When does the well e^(−r) + 2e^(−3r) first bind in the s wave? Pointwise and averaged bounds

Take H = −∇² − g v(r) (ħ = 1, mass ½) in the continuum in three dimensions, with v(r) = e^(−r) + 2e^(−3r). Bound states with ℓ = 0 appear at g = g₁, g₂, …. Write the radial function at zero energy as f/r, and bound g₁ by iterating from f₀ = 1. Compare the start 1 − e^(−2r), and the case of v multiplied by e^(−r).

Bounds are rounded outwards (lower ones down, upper ones up), and Temple's parameter ρ is rounded down. Errors and gaps come from the printed numbers.

Let h = Gf be the bounded solution of −h″ = v f with h(0) = 0. G has a positive kernel and eigenvalues 1/gⱼ, so g₁ lies between the extremes of f/Gf for any positive f (Collatz–Wielandt). Put fₙ₊₁ = Gfₙ.

v f₀ = e^(−r) + 2e^(−3r)
f₁ = 11/9 − e^(−r) − 2e^(−3r)/9
f₀/f₁ has its minimum 1/(11/9) = 9/11 ≈ 0.81818 at r = ∞, and diverges at r = 0. Indeed f₀ − (9/11)f₁ = z(9 + 2z²)/11 ≥ 0, with z = e^(−r).
v f₁ = 11e^(−r)/9 − e^(−2r) + 22e^(−3r)/9 − 20e^(−4r)/9 − 4e^(−6r)/9
f₂ = 59/54 − 11e^(−r)/9 + e^(−2r)/4 − 22e^(−3r)/81 + 5e^(−4r)/36 + e^(−6r)/81
f₁/f₂ has its minimum (11/9)/(59/54) = 66/59 ≈ 1.1186 at r = ∞, and has its maximum, from the slopes, (5/3)/(49/54) = 90/49 ≈ 1.8367 at r = 0. Indeed f₁ − (66/59)f₂ = z(1 − z)(1170 + 279z + 539z² + 44z³ + 44z⁴)/3186 ≥ 0, with z = e^(−r).
v f₂ = 59e^(−r)/54 − 11e^(−2r)/9 + 263e^(−3r)/108 − 220e^(−4r)/81 + 23e^(−5r)/36 − 44e^(−6r)/81 + 47e^(−7r)/162 + 2e^(−9r)/81
f₃ = 14540179/16074450 − 59e^(−r)/54 + 11e^(−2r)/36 − 263e^(−3r)/972 + 55e^(−4r)/324 − 23e^(−5r)/900 + 11e^(−6r)/729 − 47e^(−7r)/7938 − 2e^(−9r)/6561
f₂/f₃ has its minimum (59/54)/(14540179/16074450) = 17562825/14540179 ≈ 1.2079 at r = ∞, and has its maximum, from the slopes, (49/54)/(17749/25515) = 46305/35498 ≈ 1.3044 at r = 0. Then f₄ is found in the same way, but not written out.

G is symmetric, so aᵢ₊ⱼ = ∫₀^∞ v fᵢ fⱼ dr depends only on i + j, and each aₖ/aₖ₊₁ is a Rayleigh quotient above g₁.
a₀ = 1 + 2/3 = 5/3 ≈ 1.666667
a₁ = 11/9 − 1/2 + 22/27 − 5/9 − 2/27 = 49/54 ≈ 0.9074074, a₀/a₁ = 90/49 ≈ 1.836735
a₂ = 59/54 − 11/18 + 263/324 − 55/81 + 23/180 − 22/243 + 47/1134 + 2/729 = 17749/25515 ≈ 0.6956300, a₁/a₂ = 46305/35498 ≈ 1.304440
a₃ = 2044813/3674160 ≈ 0.5565389, a₂/a₃ = 2555856/2044813 ≈ 1.249922
a₄ ≈ 0.44876183, a₃/a₄ ≈ 1.240165

Temple's inequality needs a number ρ ≤ g₂. Here Tr G = ∫ r v dr = 11/9 ≈ 1.2222, so g₁ ≤ a₁/a₂ ≤ 1.305 gives g₂ ≥ 1/(11/9 − 1/1.305) ≥ 2.19. With ρ = 2.19, g₁ ≥ (ρaₖ₊₁ − aₖ)/(ρaₖ₊₂ − aₖ₊₁) if the numerator is positive, and k = 0 gives about 0.320556/0.616022. The row for fₙ gives the extremes of fₙ₋₁/fₙ, and then Temple's lower and Rayleigh's upper bound from the unrounded moments up to a₂ₙ, each pair with its relative gap.

iterate | least ratio | greatest | gap/g₁ | Temple | Rayleigh | gap/g₁
f₁ | 0.81 | none | open | 0.52 | 1.305 | 63%
f₂ | 1.11 | 1.84 | 59% | 1.227 | 1.2402 | 1.1%
f₃ | 1.207 | 1.305 | 7.9% | 1.23722 | 1.23778 | 0.045%
f₄ | 1.2307 | 1.250 | 1.6% | 1.237636 | 1.2376618 | 0.0021%

A validated node count gives 1.23765643 < g₁ < 1.23765644, and g₂ ≈ 5.718. Measured from the middle of that interval, the last step divided the least ratio's error by 4.4 and Rayleigh's by 23. Knowing g₂ ≥ 5.71 would raise Temple's bound at f₂ to 1.23745, and cut its error from 0.86% to 0.017%.

Starting instead from f₀ = 1 − e^(−2r):
v f₀ = e^(−r) + e^(−3r) − 2e^(−5r)
f₁ = 232/225 − e^(−r) − e^(−3r)/9 + 2e^(−5r)/25
f₀/f₁ has its minimum 1/(232/225) = 225/232 ≈ 0.96983 at r = ∞, and has its maximum, from the slopes, 2/(14/15) = 15/7 ≈ 2.1429 at r = 0. Indeed f₀ − (225/232)f₁ = z(1 − z)(225 − 7z + 18z² + 18z³)/232 ≥ 0, with z = e^(−r).
v f₁ = 232e^(−r)/225 − e^(−2r) + 464e^(−3r)/225 − 19e^(−4r)/9 − 32e^(−6r)/225 + 4e^(−8r)/25
f₂ = 947/1080 − 232e^(−r)/225 + e^(−2r)/4 − 464e^(−3r)/2025 + 19e^(−4r)/144 + 8e^(−6r)/2025 − e^(−8r)/400
f₁/f₂ has its minimum (232/225)/(947/1080) = 5568/4735 ≈ 1.1759 at r = ∞, and has its maximum, from the slopes, (14/15)/(371/540) = 72/53 ≈ 1.3585 at r = 0. Indeed f₁ − (5568/4735)f₂ = z(1 − z)(679203 − 260397z + 245662z² − 250238z³ + 5452z⁴ − 9396z⁵ − 9396z⁶)/3196125 ≥ 0, with z = e^(−r).
a₀ = 1 − 3/5 + 2/7 = 24/35 ≈ 0.6857143
a₁ = 232/225 − 1/2 + 232/675 − 5/18 − 464/1125 + 443/1350 + 17/450 − 2/125 = 1804/3375 ≈ 0.5345185, a₀/a₁ = 4050/3157 ≈ 1.282863
a₂ = 7818364/18243225 ≈ 0.4285626, a₁/a₂ = 12189177/9772955 ≈ 1.247236
So a₁/a₂ gives g₁ ≤ 1.2473, an error of 0.78% instead of 5.4%, and f₁/f₂ lies between 1.175 and 1.36, a gap of 15% instead of 59%.

For v multiplied by e^(−r), from f₀ = 1:
v f₀ = e^(−2r) + 2e^(−4r)
f₁ = 3/8 − e^(−2r)/4 − e^(−4r)/8
f₀/f₁ has its minimum 1/(3/8) = 8/3 ≈ 2.6667 at r = ∞, and diverges at r = 0. Indeed f₀ − (8/3)f₁ = z²(2 + z²)/3 ≥ 0, with z = e^(−r).
v f₁ = 3e^(−2r)/8 + e^(−4r)/2 − 5e^(−6r)/8 − e^(−8r)/4
f₂ = 239/2304 − 3e^(−2r)/32 − e^(−4r)/32 + 5e^(−6r)/288 + e^(−8r)/256
f₁/f₂ has its minimum (3/8)/(239/2304) = 864/239 ≈ 3.6151 at r = ∞, and has its maximum, from the slopes, 1/(17/96) = 96/17 ≈ 5.6471 at r = 0. Indeed f₁ − (864/239)f₂ = z²(1 − z²)(170 + 147z² + 27z⁴)/1912 ≥ 0, with z = e^(−r).
a₀ = 1/2 + 1/2 = 1
a₁ = 3/16 + 1/8 − 5/48 − 1/32 = 17/96 ≈ 0.1770833, a₀/a₁ = 96/17 ≈ 5.647059
a₂ = 239/4608 + 131/4608 − 7/192 − 13/2304 + 89/23040 + 1/1536 = 41/960 ≈ 0.04270833, a₁/a₂ = 170/41 ≈ 4.146341
a₃ = 165281/15482880 ≈ 0.01067508, a₂/a₃ = 661248/165281 ≈ 4.000750
a₄ = 99767/37158912 ≈ 0.002684874, a₃/a₄ = 1983372/498835 ≈ 3.976008
Tr G = 3/8 = 0.375 and g₁ ≤ a₁/a₂ ≤ 4.147 allow ρ = 7.47. Temple's quotient at f₂ is about 0.0370345/0.00938093, so the moments give 3.947 ≤ g₁ ≤ 3.9761, while f₁/f₂ lies between 3.61 and 5.65. These gaps are 0.73% and 51% of the node count's g₁ ≈ 3.970.